Weighted cluster bounds for the Hubbard model on the two-leg ladder at n = 5/6

Spin-½ electrons move on an infinite one-dimensional lattice with sites A and B in each cell. Each cell's bonds, with the far end's cell offset in brackets, are of two types:
  α (legs): A–A(1), B–B(1), with t = 1
  β (rungs): A–B, with t = 0.7
Each site has three bonds.

  H = −Σ_bonds t T_ij + Σ_sites U d_i,

with T_ij = Σ_σ (c†_iσ c_jσ + h.c.), n_i = n_i↑ + n_i↓ and d_i = n_i↑ n_i↓. Here U = 12. There are n = 5/6 electrons per site, or 5/3 per cell, and e is the ground-state energy per site. How well do clusters of 2 to 8 sites, and stars, bound e from below?

Bounds are rounded outwards (lower ones down, upper ones up), and levels are rounded down unless marked “about”. Unless stated otherwise, gaps and percentages come from the printed numbers.

Single bonds. Sharing each site's terms equally among its bonds writes H − μ Σ n_i, with μ = 0.6, as a sum of two-site operators h.
  α, 2 per cell: h = −T_12 + 4(d_1 + d_2) − 0.2(n_1 + n_2). Its covalent and even ionic singlets form [[−0.4, −2], [−2, 3.6]]. With N = 0 to 4 electrons the lowest levels are 0, −1.2, 1.6 − 2√2 ≥ −1.2285, 2.4 and 7.2.
  β, 1 per cell: h = −0.7 T_12 + 4(d_1 + d_2) − 0.2(n_1 + n_2). Its covalent and even ionic singlets form [[−0.4, −1.4], [−1.4, 3.6]]. The levels are 0, −0.9, 1.6 − 0.2√149 ≥ −0.8414, 2.7 and 7.2.
A cell has ⟨Σ n_i⟩ = 5/3, so e ≥ [2 × (−1.2285) − 0.9 + 0.6 × 5/3]/2 = −1.1785.

Stars. Give each site its own terms, with μ = 2, and half of each of its bonds. Its neighbours then enter through a single orbital 2, with hopping ½√(Σt²).
  Σt² = 2 × 1² + 0.7², so h = −√0.6225 T_12 + 12 d_1 − 2 n_1, with lowest levels 0, −1 − 0.05√649 ≥ −2.2738, −2.5970, −2.0619 and 8 for N = 0 to 4.
So e ≥ [2 × (−2.5970) + 2 × 5/3]/2 ≥ −0.9304.

Upper bounds come from trial states. Uncorrelated sites, filled at random so as to minimize just the on-site terms, have energy 0. A Hartree–Fock state in a tripled cell (local spins up to 0.47, a net spin of 0.24 per site, densities that differ by up to 0.25 on equivalent sites) gives e ≤ −0.4027. Matrix-product states of bond dimension 16, 40 and 100 give e ≤ −0.5159, −0.5426 and −0.5511. A gap is the distance from a lower bound to −0.5511, relative to the energy 0.5511 gained over the uncorrelated sites.

Anderson's clusters. Averaging a ground state over the lattice's symmetries keeps its energy and gives equivalent terms equal means. All sites are equivalent. So if a cluster operator h has the same total coefficient, for each type of term, as one cell of H − μ Σ n_i, then 2e − (5/3)μ = ⟨h⟩, which is at least the lowest level λ of h over all sectors of particle number and Sᶻ. Each bound has its own best μ, and a cluster's means refer to a mixture of the lowest states of h with the right density. The table gives the lower bound on e when each total is shared equally, and when the shares are optimized. Sites are named by position, so B1 is site B of cell 1.
row | sites | shape | bonds | largest sector | equal weights | optimized | gap | seconds
(a) | A0 B0 A1 | path | 1α 1β | 9 | −1.0676 | −0.9725 | 76% | <0.1
(b) | A0 B0 A1 B1 | 4-ring | 2α 2β | 36 | −0.8382 | −0.8382 | 52% | <0.1
(c) | A0 A1 B1 A2 | star | 2α 1β | 36 | −0.8464 | −0.7484 | 36% | <0.1
(d) | A0 B0 A1 B1 A2 | 4-ring, one dangling site | 3α 2β | 100 | −0.7670 | −0.7038 | 28% | 0.2
(e) | A0 B0 A1 B1 A2 B2 | two 4-rings | 4α 3β | 400 | −0.7058 | −0.6802 | 23% | 0.3
(f) | A0 B0 A1 B1 A2 B2 A3 | two 4-rings, one dangling site | 5α 3β | 1225 | −0.6893 | −0.6462 | 17% | 2
(g) | A0 B0 A1 B1 A2 B2 A3 B3 | three 4-rings | 6α 4β | 4900 | −0.6588 | −0.6225 | 13% | 4
Optimized, (f) with 7 sites beats every equal-weight row. At equal size, optimized (c) beats (b) despite having fewer bonds.

Number the sites as listed, from 1. Row (a) has bonds α 13, β 12. Its optimized weights, at μ = 1.47, round to
  h = −2 T_13 − 0.7 T_12 + 12.23 d_1 + 2.05 d_2 + 9.72 d_3 − 1.4 n_1 − 0.59 n_2 − 0.95 n_3.
With 0, 1, 2, … electrons the lowest levels are about 0.00, −3.29, −4.396, −4.394, −2.84, 6.04, 18.12. The proved minimum gives e ≥ [−4.3961 + 1.47 × 5/3]/2 ≥ −0.9731. A separate certificate, not shown, has less rounded coefficients, and its own minimum over all particle numbers gives −0.9725.

Row (d) has bonds α 13 24 35, β 12 34. Its optimized weights, at μ = 1.77, round to
  h = −0.89 T_13 − 0.23 T_24 − 0.88 T_35 − 0.24 T_12 − 0.46 T_34 + 5.17 d_1 + 1.66 d_2 + 10.58 d_3 + 1.91 d_4 + 4.68 d_5 − 0.85 n_1 − 0.25 n_2 − 1.53 n_3 − 0.29 n_4 − 0.62 n_5.
The levels are about 0.00, −2.52, −3.74, −4.19, −4.358, −4.358, −2.96, −1.19, 2.72, 7.54, 16.92. The proved minimum gives e ≥ [−4.3581 + 1.77 × 5/3]/2 ≥ −0.7041. A separate certificate with less rounded coefficients gives −0.7038.

Row (e) has bonds α 13 24 35 46, β 12 34 56. Its optimized weights, at μ = 1.52, round to
  h = −2(T_13 + T_24 + T_35 + T_46)/4 − 0.29(T_12 + T_56)/2 − 0.41 T_34 + 11.63(d_1 + d_2 + d_5 + d_6)/4 + 12.37(d_3 + d_4)/2 − 1.44(n_1 + n_2 + n_5 + n_6)/4 − 1.6(n_3 + n_4)/2.
The levels are about 0.00, −1.65, −2.87, −3.39, −3.80, −3.894, −3.79, −1.47, 1.05, 3.78, 6.70, 11.97, 17.92. The proved minimum gives e ≥ [−3.8938 + 1.52 × 5/3]/2 ≥ −0.6803. A separate certificate with less rounded coefficients gives −0.6802.

Row (g) has bonds α 13 24 35 46 57 68, β 12 34 56 78. In its certificate, at μ = 1.6, h is the sum over rows of the coefficient times the average of the operators.
operators | equal share | mean at equal shares (uncertified) | optimized coefficient, rounded
T_ij on α bonds, total −2:
  T_13, T_24, T_57, T_68 | 2/3 | 0.84 | −1.04
  T_35, T_46 | 1/3 | 0.69 | −0.96
T_ij on β bonds, total −0.7:
  T_12, T_78 | 1/2 | 0.29 | −0.18
  T_34, T_56 | 1/2 | 0.27 | −0.52
d_i, total 24:
  d_1, d_2, d_7, d_8 | 1/2 | 0.01 | 6.16
  d_3, d_4, d_5, d_6 | 1/2 | 0.02 | 17.84
n_i, total −3.2:
  n_1, n_2, n_7, n_8 | 1/2 | 0.86 | −0.82
  n_3, n_4, n_5, n_6 | 1/2 | 0.80 | −2.38
The levels are about 0.00, −1.40, −2.51, −3.03, −3.46, −3.71, −3.912, −3.911, −3.85, −2.56, −1.28, 0.15, 1.61, 5.05, 8.65, 12.97, 17.60. The proved minimum gives e ≥ [−3.9123 + 1.6 × 5/3]/2 ≥ −0.6229. A separate certificate with less rounded coefficients gives −0.6225. Equal weights let ⟨T_13⟩ exceed ⟨T_35⟩ by 0.15, and the optimum brings both to about 0.73.

Reweighting (g) gains 0.0363, or 34% of its gap at equal weights. By the unrounded bounds of separate runs, reweighting only n_i gives 10% of that gain, only d_i gives 10% and only T_ij gives 10%. Reweighting all but n_i gives 33%, all but d_i gives 27% and all but T_ij gives 30%.

The gap 0.0714 of (g) splits among the terms of H by the difference of their uncertified means:
term | coefficient per site | mean in the bound | in the best trial state | part of the gap
T_ij on α bonds | −1 | 0.733 | 0.622 | 0.111
T_ij on β bonds | −0.35 | 0.280 | 0.291 | −0.004
d_i | 12 | 0.017 | 0.014 | −0.036

Result: −0.6225 ≤ e ≤ −0.5511, a gap of 13%. The lower bound comes from the separate certificate for row (g). The best mean-field energy found, −0.4027, is too high by 0.1484 to 0.2198.